Boundary terms in a cluster bound for the extended Hubbard model of poly(o-phenylene)

An infinite chain of C6H4 units is modelled by one π orbital on each of the sites A, B, C, D, E, F (carbon). Each cell's bonds, with the far end's cell offset in brackets, are of five types:
  α: A–B, with t = 2.4
  β: A–F, B–C, with t = 2.4
  γ: C–D, E–F, with t = 2.4
  δ: D–E, with t = 2.4
  ζ: B–A(1), with t = 2.2
Coordination numbers are 3 for A and B, and 2 for C, D, E and F.

  H = Σ_bonds [−t T_ij + V q_i q_j] + Σ_sites (U/2) q_i²,

with T_ij = Σ_σ (c†_iσ c_jσ + h.c.) and q_i = n_i − 1. Here V = 3 and U = 8. Energies are in eV. There is n = 1 electron per site, and e is the ground-state energy per site.

Take the cluster A0 B0 C0 D0 E0 A1, with sites numbered 1 to 6 in that order. Sites are named by position, so B1 is site B of cell 1. Which equalities between the means of equivalent operators raise its lower bound on e most, starting from equal weights?

Bounds are rounded outwards (lower ones down, upper ones up). Gaps and percentages come from the printed numbers.

Averaging a ground state over the lattice's symmetries keeps its energy and gives equivalent terms equal means. The equivalent sites are A ~ B, C ~ F and D ~ E. So if a cluster operator h has the same total coefficient, for each type of term, as one cell of H, then 6e = ⟨h⟩, which is at least the lowest level λ of h over all sectors of particle number and Sᶻ. Particle–hole symmetry makes a chemical potential unnecessary. A cluster's means refer to the lowest state of h, or to a mixture if there are several. The cluster has the bonds α 12, β 23, γ 34, δ 45, ζ 26. Equal weights give
  h = −2.4(T_12 + T_45) − 4.8(T_23 + T_34) − 2.2 T_26 + (8/3)(q_1² + q_2² + q_6²) + 8 q_3² + 4(q_4² + q_5²) + 3(q_1 q_2 + q_2 q_6 + q_4 q_5) + 6(q_2 q_3 + q_3 q_4),
and e ≥ −2.5972. The largest sector has 400 states. Some of the means that should agree are (uncertified)
  q_1² 0.233, q_2² 0.471, q_6² 0.191;
  q_4² 0.408, q_5² 0.155.

Upper bounds come from trial states. Uncorrelated sites, filled at random so as to minimize just the on-site terms, have energy 0. A Hartree–Fock state (local spins up to 0.12, hardly any net spin) gives e ≤ −1.9838. Matrix-product states of bond dimension 16, 40 and 100 give e ≤ −2.1660, −2.2115 and −2.2158. A gap is the distance from a lower bound to −2.2158, relative to the energy 2.2158 gained over the uncorrelated sites.

If operators O₁ and O₂ are equivalent in the lattice, a multiple of O₁ − O₂ may be added to h, and the best one forces ⟨O₁⟩ = ⟨O₂⟩. We write S_i for the spin at i, P_ij = c†_i↑ c†_i↓ c_j↓ c_j↑ + h.c., X_ij = Σ_σ (c†_iσ c_jσ + h.c.)(n_i,−σ − ½), S_ij = ½ c†_i σ c_j + h.c. (σ being the Pauli matrices) and R_kij = c†_k↑ c†_k↓ (c_i↓ c_j↑ + c_j↓ c_i↑) + h.c. For the five types of operator whose means disagree most, among simple ones on up to three orbitals, imposing just the most violated relation gives
  q_4² T_12 − q_5² T_12, with mean 0.318: e ≥ −2.5127;
  q_2² − q_6², with mean 0.280: e ≥ −2.5057;
  q_2² T_45 − q_1² T_45, with mean 0.266: e ≥ −2.5432;
  q_4² − q_5², with mean 0.253: e ≥ −2.4971;
  q_1² T_25 − q_2² T_14, with mean 0.236: e ≥ −2.5597.
Each step below makes such trials and keeps the best, reoptimizing all coefficients. An arrow is a translation, and ~ another symmetry.
step | O₁ | O₂ | their sites | ⟨O₁⟩, ⟨O₂⟩ before | both after | lower bound | its rise as a share of the starting gap
1 | q_4² | q_5² | D0 ~ E0 | 0.408, 0.155 | 0.361 | −2.4971 | 26%
2 | q_2² | q_6² | B0 ~ A1 | 0.476, 0.152 | 0.439 | −2.4048 | 24%
3 | q_6² | q_1² | A1 → A0 | 0.439, 0.152 | 0.417 | −2.3382 | 17%
4 | S_1·S_5 | S_2·S_4 | A0 E0 ~ B0 D0 | 0.082, 0.036 | 0.039 | −2.3339 | 1.1%
5 | X_42 | X_51 | D0 B0 ~ E0 A0 | 0.002, −0.042 | −0.002 | −2.3327 | 0.3%
6 | q_1² q_5² | q_2² q_4² | A0 E0 ~ B0 D0 | 0.189, 0.163 | 0.163 | −2.3303 | 0.6%
7 | S_2·S_15 | S_1·S_24 | B0 A0 E0 ~ A0 B0 D0 | 0.126, 0.097 | 0.111 | −2.3296 | 0.2%
8 | S_4·S_15 | S_5·S_24 | D0 A0 E0 ~ E0 B0 D0 | 0.143, 0.099 | 0.117 | −2.3277 | 0.5%
9 | q_1 T_24 | q_2 T_15 | A0 B0 D0 ~ B0 A0 E0 | 0.119, 0.085 | 0.105 | −2.3268 | 0.2%
10 | R_415 | R_524 | D0 A0 E0 ~ E0 B0 D0 | −0.087, −0.119 | −0.100 | −2.3254 | 0.4%
11 | q_2² T_45 | q_1² T_45 | B0 D0 E0 ~ A0 D0 E0 | 0.481, 0.451 | 0.475 | −2.3243 | 0.3%
12 | X_24 | X_15 | B0 D0 ~ A0 E0 | 0.007, −0.019 | 0.005 | −2.3238 | 0.1%
13 | P_15 | P_24 | A0 E0 ~ B0 D0 | 0.0002, −0.010 | −0.007 | −2.3229 | 0.2%
14 | q_1 q_5 | q_2 q_4 | A0 E0 ~ B0 D0 | 0.074, 0.051 | 0.051 | −2.3223 | 0.2%
15 | q_5² T_14 | q_4² T_25 | E0 A0 D0 ~ D0 B0 E0 | −0.161, −0.172 | −0.168 | −2.3221 | 0.1%

Steps 4, 5, 6, 7, 8, 9, 10, 11, 12, 13, 14 and 15 bring in operators that h did not contain. Rounded to three decimals, the final certificate adds to h
  3.952(q_4² − q_5²) + 4.26(q_2² − q_6²) + 2.03(q_6² − q_1²) + 0.184(S_1·S_5 − S_2·S_4) + 0.189(X_42 − X_51) + 0.629(q_1² q_5² − q_2² q_4²) + 0.629(S_2·S_15 − S_1·S_24) + 0.867(S_4·S_15 − S_5·S_24) + 0.532(q_1 T_24 − q_2 T_15) + 0.475(R_415 − R_524) + 0.214(q_2² T_45 − q_1² T_45) + 0.41(X_24 − X_15) + 0.714(P_15 − P_24) + 0.287(q_1 q_5 − q_2 q_4) + 0.221(q_5² T_14 − q_4² T_25).
With 0, 1, 2, … electrons the lowest levels are about 45.00, 18.99, 0.24, −9.21, −13.932, −13.932, −13.932, −13.932, −13.932, −9.21, 0.24, 18.99, 45.00. The proved minimum gives e ≥ −13.9324/6 ≥ −2.3221.

Optimizing the weights of H's terms imposes 3 relations and gives −2.3382. Whole families, with Y_ij = Σ_σ (c†_iσ c_jσ + h.c.)(n_i,−σ − n_j,−σ)², add to that:
family | more relations | lower bound | share of that gap closed
+ q_k² S_i·S_j | 6 | −2.3312 | 5.7%
+ X_ij | 2 | −2.3331 | 4.2%
+ S_i·S_j | 2 | −2.3339 | 3.5%
+ q_i² q_j² | 2 | −2.3350 | 2.6%
+ q_k² T_ij | 4 | −2.3364 | 1.5%
+ S_k·S_ij | 2 | −2.3367 | 1.2%
+ R_kij | 2 | −2.3367 | 1.2%
+ P_ij | 2 | −2.3368 | 1.1%
+ q_k T_ij | 2 | −2.3369 | 1.1%
+ q_i q_j | 2 | −2.3375 | 0.6%
+ the families on up to two orbitals together | 12 | −2.3292 | 7.4%
+ the families on up to three orbitals together | 28 | −2.3208 | 14%
The first eight families' largest mismatches at the optimized weights are q_2² S_1·S_5 0.027 against q_1² S_2·S_4 0.003; X_24 0.004 against X_15 −0.057; S_1·S_5 0.082 against S_2·S_4 0.036; q_1² q_5² 0.189 against q_2² q_4² 0.162; q_5² T_14 −0.140 against q_4² T_25 −0.173; S_2·S_15 0.125 against S_1·S_24 0.099; R_415 −0.088 against R_524 −0.111; P_24 −0.007 against P_15 −0.023.
The families T_ij and Y_ij, with two relations in all, gain next to nothing alone and have no row. The last row took 2 s from a warm start, and the 15 chosen relations reach 99.5% of its gain over their starting point.

The gap 0.1050 of the best bound splits among the terms of H by the difference of their uncertified means:
term | coefficient per site | mean in the bound | in the best trial state | part of the gap
q_i² on A and B | 4/3 | 0.4228 | 0.4044 | −0.025
q_i² on C and F | 4/3 | 0.3715 | 0.3750 | 0.005
q_i² on D and E | 4/3 | 0.3683 | 0.3731 | 0.006
T_ij on α bonds | −0.4 | 1.0931 | 1.1377 | −0.018
q_i q_j on α bonds | 0.5 | −0.1942 | −0.1847 | 0.005
T_ij on β bonds | −0.8 | 1.0795 | 1.1957 | −0.093
q_i q_j on β bonds | 1 | −0.1809 | −0.1905 | −0.010
T_ij on γ bonds | −0.8 | 1.3503 | 1.2600 | 0.072
q_i q_j on γ bonds | 1 | −0.2133 | −0.1973 | 0.016
T_ij on δ bonds | −0.4 | 1.1211 | 1.2265 | −0.042
q_i q_j on δ bonds | 0.5 | −0.1724 | −0.1910 | −0.009
T_ij on ζ bonds | −11/30 | 1.0146 | 0.5956 | 0.154
q_i q_j on ζ bonds | 0.5 | −0.1836 | −0.0966 | 0.044

Result: −2.3208 ≤ e ≤ −2.2158 eV, a gap of 4.7%. The lower bound comes from adding the families on up to three orbitals together, by a separate certificate that is not shown. The best mean-field energy found, −1.9838, is too high by 0.2320 to 0.3370.